Quantum bond vibrations in a C₂₀H₁₆⁺ skeleton with two five-membered rings and one eight-membered ring

In a Su–Schrieffer–Heeger model without Coulomb terms, 19 π electrons in all, each of spin ½, move on 20 carbon atoms, bonded along 1–2–3–4–5–6–7–8–9–10–11–12–13–14–15–16–17–7, 5–20–19–18–6, 9–16. The one-electron matrix h has −t on each of the 22 bonds, and each t is the coordinate of its own untruncated oscillator, with the potential (t − 1)²/κ and the quantum ω. In units of an unstrained bond's hopping, κ = 0.4 and ω = 0.1. Enclose the ground energy E, counted from the free oscillators' zero-point energy.

Bounds are rounded outwards (lower ones down, upper ones up), and both terms of a bond's energy are rounded so as to lower it. The tables' gaps come from the printed numbers.

At t = 1, det(x + h) = (x − 1)(x² − x − 1)(x² + x − 1)(x³ + x² − 3x − 1)(x³ − x² − 3x + 1)(x⁹ + x⁸ − 11x⁷ − 11x⁶ + 38x⁵ + 34x⁴ − 48x³ − 30x² + 19x + 1). The occupied Hückel levels are −2.440, −2.170, −1.756, −1.618, −1.481, −1.202, −1.000, −0.618, −0.503, −0.311, the last singly, which before rounding give −25.888. A Lewis structure that doubles 1–2, 3–4, 5–20, 6–7, 8–9, 10–11, 12–13, 14–15, 16–17, at t = 1.4, gives E ≤ −9·2.4 = −21.6.

At any geometry the electrons' energy is at least −tr|X| − μ, with X = h − μ, and tr|X| ≤ tr(A + XA⁻¹X)/2 for every matrix A > 0. That is quadratic in the t's, so H lies above a set of softened harmonic oscillators. For μ = 0 and a diagonal A, each atom adds −A/2. A bond gains −ct², with c the mean of 1/A on its two atoms, and its ground energy is −c/(1 − κc) + (ω/2)(√(1 − κc) − 1).
A = 1.9, as in McClelland's bound, gives E ≥ −20·0.95 − 22(0.6667 + 0.0056) = −33.7906. Better, take A = 1.4 on the one atom with one bond, 1.8 on the 14 atoms with two bonds and 2.2 on the five atoms with three bonds:
one bond of type 1–2: c = 40/63, 1 − κc = 47/63, energy −0.8511 − 0.0069
nine bonds of type 2–2: c = 5/9, 1 − κc = 7/9, energy −0.7143 − 0.006
nine bonds of type 2–3: c = 50/99, 1 − κc = 79/99, energy −0.633 − 0.0054
three bonds of type 3–3: c = 5/11, 1 − κc = 9/11, energy −0.5556 − 0.0048
So E ≥ −(1·1.4 + 14·1.8 + 5·2.2)/2 − 1·0.858 − 9·0.7203 − 9·0.6384 − 3·0.5604 = −33.5675.

From above, relaxing the bonds to t = 1 + κp, with p the bond order, moves the levels to −2.97, −2.66, −2.19, −2.03, −1.87, −1.46, −1.26, −0.81, −0.65, −0.38, at an elastic cost of 3.151. From the unrounded levels, that determinant gives E ≤ −29.027, and mixing in states with one phonon and one electron–hole pair gives E ≤ −29.083 (30 ms). The tables give upper minus lower bound relative to the upper bound's gain over Hückel, here 3.195. The choice A = |X|, with μ at the Fermi level, makes the inequality exact at one geometry, but here μ lies on the half-filled level, so |X| is singular. The first two rows are worked above, and the last bound is a separate certificate with a full matrix A.
A | E ≥ | gap
a number | −33.7906 | 147%
by number of bonds | −33.5675 | 140%
optimized (20 ms) | −29.410 | 10%

The optimized A leaves frequencies of 0.48 to 0.90 times ω. Against the determinant it loses 0.383, 27% of that in the potential's minimum and 73% in zero-point energy, while the phonon admixture gains 0.056. Uncertified:
bonds | relaxed t | mean t in the lower bound
1–2 | 1.33 | 1.33
2–3 | 1.21 | 1.20
3–4 | 1.26 | 1.28
4–5 | 1.24 | 1.22
5–6 | 1.16 | 1.16
5–20 | 1.21 | 1.22
6–7 | 1.18 | 1.19
6–18 | 1.27 | 1.25
7–8, 7–17 | 1.22 | 1.22
8–9, 11–12, 13–14, 16–17 | 1.26 | 1.26
9–10, 15–16 | 1.24 | 1.23
9–16 | 1.11 | 1.11
10–11, 14–15 | 1.25 | 1.25
12–13 | 1.24 | 1.24
18–19 | 1.22 | 1.24
19–20 | 1.28 | 1.27

one change | range of relaxed t | E ≥, optimized A | E ≤ | gap
ω = 0.03 | as above | −29.197 | −29.045 | 4.8%
ω = 0.3 | as above | −29.912 | −29.172 | 23%
ω = 0.5 | as above | −30.352 | −29.244 | 33%
ω = 1 | as above | −31.333 | −29.381 | 56%
κ = 0.1 | 1.03 to 1.08 | −26.806 | −26.687 | 15%
κ = 0.2 | 1.06 to 1.16 | −27.680 | −27.486 | 12%
κ = 0.3 | 1.08 to 1.24 | −28.547 | −28.284 | 11%
κ = 1.2 | 1.24 to 2.05 | −36.344 | −35.494 | 8.8%
κ = 1.5 | 1.30 to 2.42 | −39.012 | −37.937 | 8.9%